Exactly solvable pieces for the SU(4) Heisenberg model on a planar tiling (3⁸; 3².4; 3².4.3².4.3².4.3².4), J = (1, 1/3, 1/2)

SU(4) spins, each with four colours, sit on an infinite planar tiling with the polygons (3⁸; 3².4; 3².4.3².4.3².4.3².4) around its vertices. Its 2D cell has six sites (A, B, C1 to C4), and B(1,0) is B shifted by (1,0) cells. Each cell's 16 bonds form three symmetry classes:
class 1, J₁ = 1: A–B, A–B(1,0), A–B(0,−1), A–B(1,−1) (making a connected net)
class 2, J₂ = 1/3: A–C1, A–C1(1,0), A–C2, A–C2(1,0), A–C3, A–C3(0,−1), A–C4, A–C4(0,−1) (making a connected net)
class 3, J₃ = 1/2: B–C1(0,1), B–C2, B–C3, B–C4(−1,0) (making four-arm stars)
H = Σ J Pᵢⱼ counts each bond once, and Pᵢⱼ swaps two sites' colours. Bound the ground-state energy per site, e.

Decimal bounds are rounded outwards (lower ones down, upper ones up). Gaps and percentages come from the printed numbers.

Let pₖ be the mean of ⟨P⟩ over class k. The classes have 2/3, 4/3 and 2/3 bonds per site, so e = (2/3)p₁ + (4/9)p₂ + (1/3)p₃. An operator inequality on a small piece, averaged over its symmetry copies, constrains p₁, p₂ and p₃ in any state. Minimizing e under such constraints gives a lower bound. A piece's sites are numbered as listed. The sum C of all swaps within a set equals Σ (column − row) over the boxes of its Young diagram, which has at most four rows, and subsets' diagrams combine by the Littlewood–Richardson rule. Diagrams are given by row lengths, in the order of the C terms.

Single bonds allow −1 ≤ p₁, p₂, p₃ ≤ 1, so e ≥ −13/9, with the optimum p = (−1, −1, −1).

Stars.
(a) On the four-arm star {A, B, B(1,0), B(0,−1), B(1,−1)}, P₁₂+P₁₃+P₁₄+P₁₅ = C(1…5) − C(2…5) has minimum −3, at [2,1³] [2,1,1] (C = −5, −2), and next −2, for example at [2,2,1] [2,2] (C = −2, 0). Its four bonds of class 1 give 4p₁ ≥ −3, which the last optimum's −4 violates.
(b) On the eight-arm star {B, A, C2, C3, A(−1,0), A(0,1), C1(0,1), C4(−1,0), A(−1,1)}, P₁₂+P₁₃+P₁₄+P₁₅+P₁₆+P₁₇+P₁₈+P₁₉ = C(1…9) − C(2…9) has minimum −3, at [3,3,2,1] [3,3,2] (C = −3, 0), [4,2,2,1] [4,2,2] (C = −1, 2), [4,3,1,1] [4,3,1] (C = 1, 4) and others, and next −2. Its bonds 1–2, 1–5, 1–6, 1–9 (class 1) and 1–3, 1–4, 1–7, 1–8 (class 3) give 4p₁ + 4p₃ ≥ −3, which the last optimum's −8 violates.
(c) On the twelve-arm star {A, B, C1, C2, C3, C4, B(1,0), B(0,−1), C1(1,0), C2(1,0), C3(0,−1), C4(0,−1), B(1,−1)}, P₁₂+P₁₃+P₁₄+P₁₅+P₁₆+P₁₇+P₁₈+P₁₉+P₁,₁₀+P₁,₁₁+P₁,₁₂+P₁,₁₃ = C(1…13) − C(2…13) has minimum −3, at [4³,1] [4³] (C = 3, 6), [5,4,3,1] [5,4,3] (C = 6, 9), [5,5,2,1] [5,5,2] (C = 9, 12) and others, and next −2. Its four class-1 and eight class-2 bonds give 4p₁ + 8p₂ ≥ −3, which the last optimum's −12 violates.
By (a), (b) and (c), e = (1/36)(4p₁) + (1/12)(4p₁ + 4p₃) + (1/18)(4p₁ + 8p₂) ≥ −1/12 − 1/4 − 1/6 = −1/2, now at p = (−3/4, 0, 0).

Simplices gain nothing, as p = (−3/4, 0, 0) still satisfies the one inequality kept for these pieces: p₁ + p₂ + p₃ ≥ −3, from equal weights on the triangle {A, B, C3}.

Complete multipartite pieces.
(d) On the complete bipartite graph of 2 + 3 sites {A, A(1,0), B(1,0), C1(1,0), B(1,−1)}, P₁₃+P₁₄+P₁₅+P₂₃+P₂₄+P₂₅ = C(1…5) − C(3…5) − C(1,2) has minimum −4, at [2,1³] [2,1] [1,1] (C = −5, 0, −1), and next −3, for example at [2,1³] [1³] [2] (C = −5, −3, 1). Its bonds 1–3, 1–5, 2–3, 2–5 (class 1) and 1–4, 2–4 (class 2) give 4p₁ + 2p₂ ≥ −4, which the last optimum's −3 satisfies.
They gain nothing, as p = (−3/4, 0, 0) still satisfies all 6 inequalities kept for these pieces. The others aren't listed here.

Pieces with weighted inner bonds gain nothing, as p = (−3/4, 0, 0) still satisfies all 50 inequalities kept for these pieces, which aren't listed here.

Trial states give upper bounds.
A group of n sites, antisymmetrized in n colours, has P = −1 inside. Between groups of n and m sites with s colours in common, ⟨P⟩ = s/(nm).
Colour {A, B, C2} with 1,2,3, {C1} with 4, {C3} with 4 and {C4} with 4, and repeat in every cell. Then p₁ = (−1 + 3 × 1/3)/4 = 0, p₂ = (−1 + 6 × 0 + 1/3)/8 = −1/12 and p₃ = (−1 + 3 × 0)/4 = −1/4, so e ≤ −13/108 < −0.1203.
Colour {A, B, C2, C3} with 1,2,3,4, {C1} with 1 and {C4} with 1, and repeat in every cell. Then p₁ = (−1 + 3 × 1/4)/4 = −1/16, p₂ = (2 × (−1) + 6 × 1/4)/8 = −1/16 and p₃ = (2 × (−1) + 2 × 1/4)/4 = −3/8, so e ≤ −7/36 < −0.1944.
Random colours have e = 13/36, and the second state gains 5/9 on that.

Each row keeps the pieces above it, except in the last column. Gaps run from the exact fractions above to the −7/36 of the second state, relative to that gain.
pieces added | inequalities kept for these pieces (the strongest for each left side) | e ≥ | gap | e ≥ from these and single bonds
single bonds | 6 | −1.4445 | 225% | −1.4445
stars | 15 | −0.5000 | 55% | −0.5000
simplices | 1 | −0.5000 | 55% | −1.4445
complete multipartite pieces | 6 | −0.5000 | 55% | −1.0000
pieces with weighted inner bonds | 50 | −0.5000 | 55% | −1.4445
The last column also rests on:
  4p₁ + 4p₂ ≥ −4, from equal weights on the complete bipartite graph of 2 + 4 sites {A, A(1,0), B(1,0), C1(1,0), C2(1,0), B(1,−1)}
  for complete multipartite pieces, e = (1/3)p₃ + (1/9)(4p₁ + 2p₂) + (1/18)(4p₁ + 4p₂) ≥ −1/3 − 4/9 − 2/9 = −1
Of the inequalities kept in all rows together, 66 aren't printed above, as no bound in the table needs them.

So −0.5000 ≤ e ≤ −0.1944. The second state leaves slack 11/4 in (a), 5/4 in (b) and 9/4 in (c). Multiplied by 1/36, 1/12 and 1/18, that is 25%, 34% and 41% of the gap of 11/36. With e ≤ −7/36, single bonds and the lettered inequalities force −0.750 ≤ p₁ ≤ 0.688; −0.719 ≤ p₂ ≤ 0.688; p₃ ≤ 0.917.

With unweighted pieces alone, the bound depends on the number of colours as follows:
colours | inequalities that decide | e ≥
2 | 4p₁ ≥ −1 (four-arm star); 4p₁ + 8p₂ ≥ −1 (twelve-arm star); p₁ + p₂ + p₃ ≥ 0 (triangle) | −1/12
3 | 4p₁ ≥ −2 (four-arm star); 4p₁ + 4p₃ ≥ −2 (eight-arm star); 4p₁ + 8p₂ ≥ −2 (twelve-arm star) | −1/3
4 | 4p₁ ≥ −3 (four-arm star); 4p₁ + 4p₃ ≥ −3 (eight-arm star); 4p₁ + 8p₂ ≥ −3 (twelve-arm star) | −1/2
5 | p₁ ≥ −1 (bond); 4p₁ + 4p₃ ≥ −4 (eight-arm star); 4p₁ + 8p₂ ≥ −4 (twelve-arm star) | −2/3
6 | p₁ ≥ −1 (bond); 4p₁ + 4p₃ ≥ −5 (eight-arm star); 4p₁ + 8p₂ ≥ −5 (twelve-arm star) | −29/36
8 | p₁ ≥ −1 (bond); 4p₁ + 4p₃ ≥ −7 (eight-arm star); 4p₁ + 8p₂ ≥ −7 (twelve-arm star) | −13/12